Two bosons and an impurity in a one-dimensional trap

Two identical bosons A of mass 3 and an atom B of mass 2 move on a continuous line, each in a harmonic trap with ħ = ω = 1. Pairs repel by gδ(x − x′), with g(AA) = 0 and g(AB) = 0.5. E is the third level of even parity of the internal motion, without the centre of mass's ½.

Bounds are rounded outwards (lower ones down, upper ones up). Gaps come from the printed numbers.

In mass-scaled coordinates this is a plane oscillator, where a pair of reduced mass μ makes a δ line of strength γ = g√μ: 0.5√(6/5) = 0.54772 for AB. Each ordering fills a wedge of angle φ, with cos²φ = (3/2) × (6/5)/3² = 1/5 (63.435°) for AAB and cos²φ = (6/5) × (6/5)/2² = 9/25 (53.130°) for ABA. Free levels are 1, 3, 3, 5, 5, 5, 7, 7, …, and hard cores on all three pairs give 3 + 180°/63.435° in AAB, so 3 ≤ E ≤ 5.838.

In the free states with (2, 0) and (0, 2) quanta along and across AA, √π V = 2 × 0.54772 × [[9/25, 6/25], [6/25, 33/50]] ≈ [[0.394, 0.263], [0.263, 0.723]], with eigenvalues 0.248 and 0.869, so first order estimates 3 + 0.869/√π = 3.490.

Weinstein weakens each line by letting it act on only n Hermite modes. With G their free resolvent, each negative eigenvalue of 1/γ + G(ε) is a level lifted above ε. Take ε = 3.22 and the mode exp(−x²/2), which leaves 2.72 for the motion across. On one line G = Γ(−1.11)/2Γ(−0.61) = −1.18156. Between lines √π G = Σⱼ C(2j, j) 4⁻ʲ cos²ʲφ/(2j + 1 − ε):
AB and the other AB: −1/2.22 − (9/50)/0.22 + (243/5000)/1.78 + 0.0146/3.78 + 0.00459/5.78 + …, so the whole series gives G = −0.69757.
On the normalized sum of the AB modes, 1/γ + G = 1.82574 − 1.18156 − 0.69757 ≈ −0.053. Of three free levels under 3.22, two can stay, so E ≥ 3.22. At 3.27, 0.286 lifts zero of three, too few.

Rayleigh–Ritz with polynomials in each wedge's polar coordinates gives upper bounds. Gaps are relative to the shift from 3, about 0.407.
n | trial functions | lower | upper | gap | time
1 | 6 | 3.22 | 4.23 | 248% | 50 ms
2 | 15 | 3.403 | 3.415 | 2.9% | 60 ms
4 | 45 | 3.40687 | 3.40732 | 0.11% | 70 ms
8 | 91 | 3.40720 | 3.40732 | 0.029% | 90 ms
16 | 191 | 3.407278 | 3.407312 | 0.0084% | 0.15 s
32 | 305 | 3.407300 | 3.407312 | 0.0029% | 0.30 s
So 3.407300 ≤ E ≤ 3.407312.

The same methods enclose the other low levels of this symmetry.
level | free | bounds (lower at n = 8) | all cores hard
lowest | 1 | [1.484469, 1.484546] | 1 + 180°/63.435° ≈ 3.838 in AAB
second | 3 | [3.150339, 3.150350] | 1 + 180°/53.130° ≈ 4.388 in ABA
fourth | 5 | [5.023080, 5.023081] | 3 + 180°/53.130° ≈ 6.388 in ABA
fifth | 5 | [5.125121, 5.125142] | 1 + 360°/63.435° ≈ 6.675 in AAB
sixth | 5 | [5.36429, 5.36444] | 5 + 180°/63.435° ≈ 7.838 in AAB

Scaling all couplings:
g(AB) | lower at n = 16 | upper
0.05 | 3.0481251 | 3.0481253
0.25 | 3.2235091 | 3.2235148
1 | 3.67786 | 3.67802
5 | 4.23502 | 4.23570